Exactly solvable pieces for the mixed-spin (1/2, 1) Heisenberg model on the bond-decorated honeycomb lattice

Spins 1/2 (A sites) and 1 (B sites) sit on the infinite honeycomb lattice with an extra site on every bond. Its 2D cell has five sites (A1, A2, B1 to B3), and B2(−1,0) is B2 shifted by (−1,0) cells. Each cell's six bonds are equivalent, with J = 1: A1–B1, A1–B2(−1,0), A1–B3(0,−1), A2–B1, A2–B2, A2–B3.
H = Σ J Sᵢ·Sⱼ counts each bond once, with ħ = 1. Bound the ground-state energy per site, e.

Decimal bounds are rounded outwards (lower ones down, upper ones up). Gaps and percentages come from the printed numbers.

Let c be the mean of ⟨S·S⟩ over the bonds. There are 6/5 bonds per site, so e = (6/5)c. An operator inequality on a small piece, averaged over its symmetry copies, constrains c in any state. Minimizing e under such constraints gives a lower bound. A piece's sites are numbered as listed, and a sum of spins shares its letter with its quantum number.

Single bonds allow −1 ≤ c ≤ 1/2 for spins 1/2 and 1, so e ≥ −6/5, with the optimum c = −1.

Stars.
(a) On the three-arm star {A1, B1, B2(−1,0), B3(0,−1)}, K = S₂+S₃+S₄ and T = S₁+K give S₁·K = (1/2)T(T+1) − (1/2)K(K+1) − 3/8, with minimum −2 at (K, T) = (3, 5/2) (next −3/2 at (2, 3/2), then −1 at (1, 1/2)). Its three bonds give 3c ≥ −2, which the last optimum's −3 violates.
By (a), e = (2/5)(3c) ≥ −4/5, now at c = −2/3.

Trial states give upper bounds.
Put B1, B2 and B3 down and A1 and A2 up in every cell. Then 6 of 6 bonds are antiparallel, so c = −1/2 and e ≤ −3/5 = −0.6.
On each antiparallel bond, with i up and j down, now apply exp(−2iθ SˣᵢSʸⱼ), and write s = sin θ, u = cos θ. These gates commute, and a partner of spin S shortens a site's mean spin by u^(2S). Summing 2S over a site's partners gives m = 6 (A1, A2) and 2 (B1, B2, B3). With g = uᵐ⁻¹, a gated bond's ⟨S·S⟩ is multiplied by gᵢgⱼ + s(gᵢ + gⱼ):
  c = −(1/2)u⁶ − (1/2)su − (1/2)su⁵
At s = 0.27, c ≈ −0.6401 and e ≤ −0.7681.
Or isolate the two-arm star {A1, B1, B2(−1,0)}, the two-arm star {B3, A2, A1(0,1)} and the three-arm star {A2(0,1), B1(0,1), B2(0,1), B3(0,1)}, repeated by (1,0) and (1,−2). Rotation-averaged ground states make all other bonds vanish. On {A1, B1, B2(−1,0)}, K = S₂+S₃ and T = S₁+K give S₁·K = (1/2)T(T+1) − (1/2)K(K+1) − 3/8, with minimum −3/2 at (K, T) = (2, 3/2). On {B3, A2, A1(0,1)}, K = S₂+S₃ and T = S₁+K give S₁·K = (1/2)T(T+1) − (1/2)K(K+1) − 1, with minimum −2 at (K, T) = (1, 0). On {A2(0,1), B1(0,1), B2(0,1), B3(0,1)}, the levels are those of (a). So e ≤ (−3/2 − 2 − 2)/10 = −11/20 = −0.55.

Each row keeps the pieces above it, except in the last column. Gaps run from the exact fractions above to the −0.7681 of the gated state, relative to its magnitude.
pieces added | inequalities kept for these pieces (the strongest for each left side) | e ≥ | gap | e ≥ from these and single bonds
single bonds | 2 | −1.2000 | 56% | −1.2000
stars | 1 | −0.8000 | 4.2% | −0.8000

So −0.8000 ≤ e ≤ −0.7681.